Cutting [6]helicene into fragments: lower bounds in the Hubbard model

The molecule is C₂₆H₁₆, with the SMILES c1ccc2c(c1)ccc1ccc3ccc4ccc5ccccc5c4c3c12. Its 26 carbons, numbered in that order, have one π orbital each, and the 31 bonds are 1–2–3–4–5–6, 7–8–…–26, 1–6, 4–26, 5–7, 9–26, 12–25, 15–24 and 18–23. The Hamiltonian is H = −t Σ hᵢⱼ + U Σ nᵢ↑nᵢ↓, where hᵢⱼ = Σσ (c†ᵢσ cⱼσ + h.c.) hops along a bond. Here t = 1 and U = 8, so energies are in units of t.

We bound E₀, the lowest energy of this finite lattice model with 26 π electrons, using interacting pieces of at most six atoms.

Bounds are rounded outwards (lower ones down, upper ones up). Gaps and percentages come from the printed numbers.

From above, the best determinant found, which breaks spin symmetry with |n↑ − n↓| up to 0.94, gives −7.577 and a matrix-product state of bond dimension 300 gives E₀ ≤ −9.734, with a hopping energy of −18.6. For a lower bound, put xᵢ = nᵢ − 1 and qᵢ = xᵢ²/2. Since Σxᵢ = 0, the on-site terms equal 8Σqᵢ. If H is cut into pieces, E₀ is at least the sum of their lowest eigenvalues, each taken over all electron numbers N and spins S (Anderson's bound).

Start with the hexagons. Each term is shared equally among those of the six pieces that contain it. Like pieces share a row.

piece | how many | N, S | energy ≥
−(h₁₂ + h₁₆ + h₂₃ + h₃₄ + h₅₆) − (1/2)h₄₅ + 8(q₁ + q₂ + q₃ + q₆) + 4(q₄ + q₅) | 2 | 6, 0 | −2.133
−(1/2)(h₄₅ + h₉,₂₆) − (h₄,₂₆ + h₅₇ + h₇₈ + h₈₉) + 4(q₄ + q₅ + q₉ + q₂₆) + 8(q₇ + q₈) | 4 | 6, 0 | −2.362

So E₀ ≥ −2×2.133 − 4×2.362 = −13.714. The pieces' ground states disagree: ⟨h₄₅⟩ is 0.34 in {4, 5, 7, 8, 9, 26} but 0.43 in {1, 2, 3, 4, 5, 6} (the symmetry-averaged trial state has 0.59), and ⟨q₄⟩ is 0.052 in {1, 2, 3, 4, 5, 6} but 0.081 in {4, 5, 7, 8, 9, 26} (the trial state has 0.050). Moving a little of a term to the piece where it contributes the higher energy raises the sum.

The next table tunes the shares, then adds a free-electron piece that spans the whole graph (its minimum is −Σ|one-electron levels|), and then lets overlapping pieces trade terms Sᵢ·Sⱼ, xᵢxⱼ and longer hops that cancel in the sum.

pieces | how many | atoms in each | equal | tuned | free piece | trades | gap/hopping energy | seconds
bonds | 31 | 2 | −29.16 | −28.92 | −25.57 | −25.57 | 85% | 3.6
stars (an atom and its neighbours) | 26 | 3–4 | −16.12 | −12.59 | −12.59 | −12.53 | 15% | 7.1
connected triples | 46 | 3 | −18.10 | −15.16 | −15.16 | −15.11 | 29% | 11
hexagons | 6 | 6 | −13.72 | −13.63 | −13.63 | −13.63 | 21% | 8.8
connected sets of four | 80 | 4 | −17.44 | −12.08 | −12.08 | −11.69 | 11% | 65
bonds with all their neighbours | 31 | 4–6 | −15.29 | −11.45 | −11.45 | −11.11 | 7.4% | 72

For the bonds with all their neighbours, the three steps remove 69%, 0% and 6% of the equal shares' gap. The stars end above the hexagons, although the latter have up to six atoms.

Here is a whole certificate on the stars, with the shares from the column “tuned” rounded. Copies are images under the twofold symmetry of H. A piece's slack is its mean in the symmetry-averaged trial state less its bound.

piece | copies | N, S | energy ≥ | slack
−0.5h₁₂ − 0.6h₂₃ − 0.1q₁ + 7.2q₂ + 1.4q₃ | 2 | 3, 1/2 | −0.472 | 0.083
−0.5h₁₂ − 0.6h₁₆ + 7.2q₁ − 0.1q₂ + 1.5q₆ | 2 | 3, 1/2 | −0.467 | 0.081
−0.4h₁₆ − 0.3h₅₆ + 0.9q₁ − 0.1q₅ + 5.1q₆ | 2 | 2, 0 or 4, 0 | −0.302 | 0.077
−0.4h₂₃ − 0.3h₃₄ + 0.9q₂ + 5.1q₃ − 0.1q₄ | 2 | 2, 0 or 4, 0 | −0.302 | 0.077
−0.7h₃₄ − 0.5(h₄₅ + h₄,₂₆) + 1.5q₃ + 7.9q₄ + 0.4q₂₆ | 2 | 4, 1 | −0.668 | 0.179
−0.5h₄₅ − 0.7h₅₆ − 0.6h₅₇ − 0.1q₄ + 8.2q₅ + 1.4q₆ + q₇ | 2 | 4, 1 | −0.697 | 0.174
−0.5(h₄,₂₆ + h₉,₂₆ + h₂₅,₂₆) + 0.3q₄ + 0.4q₉ + 0.5q₂₅ + 7.2q₂₆ | 2 | 4, 1 | −0.592 | 0.179
−0.4h₅₇ − 0.5h₇₈ − 0.1q₅ + 5.8q₇ + 1.2q₈ | 2 | 2, 0 or 4, 0 | −0.395 | 0.078
−0.5h₇₈ − 0.4h₈₉ + 1.2q₇ + 5.7q₈ − 0.1q₉ | 2 | 2, 0 or 4, 0 | −0.400 | 0.078
−0.6(h₈₉ + h₉,₁₀) − 0.5h₉,₂₆ + 1.1(q₈ + q₁₀) + 7.8q₉ − 0.1q₂₆ | 2 | 4, 1 | −0.655 | 0.168
−0.4h₉,₁₀ − 0.5h₁₀,₁₁ − 0.1q₉ + 5.7q₁₀ + 1.2q₁₁ | 2 | 2, 0 or 4, 0 | −0.400 | 0.079
−0.5h₁₀,₁₁ − 0.4h₁₁,₁₂ + 1.2q₁₀ + 5.7q₁₁ − 0.1q₁₂ | 2 | 2, 0 or 4, 0 | −0.400 | 0.079
−0.6(h₁₁,₁₂ + h₁₂,₁₃) − 0.5h₁₂,₂₅ + 1.1(q₁₁ + q₁₃) + 7.9q₁₂ − 0.1q₂₅ | 1 | 4, 1 | −0.649 | 0.165
−0.5(h₁₂,₂₅ + h₂₄,₂₅ + h₂₅,₂₆) + 0.3q₁₂ + 0.5(q₂₄ + q₂₆) + 7.1q₂₅ | 1 | 4, 1 | −0.592 | 0.175

So E₀ ≥ −2×0.472 − 2×0.467 − 2×0.302 − 2×0.302 − 2×0.668 − 2×0.697 − 2×0.592 − 2×0.395 − 2×0.400 − 2×0.655 − 2×0.400 − 2×0.400 − 0.649 − 0.592 = −12.741. The slacks of all copies add up to 3.004, which is this certificate's gap up to rounding, and 12% of that lies in the piece on {3, 4, 5, 26} and its image. The best entry in the table of all the cuts gives −11.11 ≤ E₀ ≤ −9.734.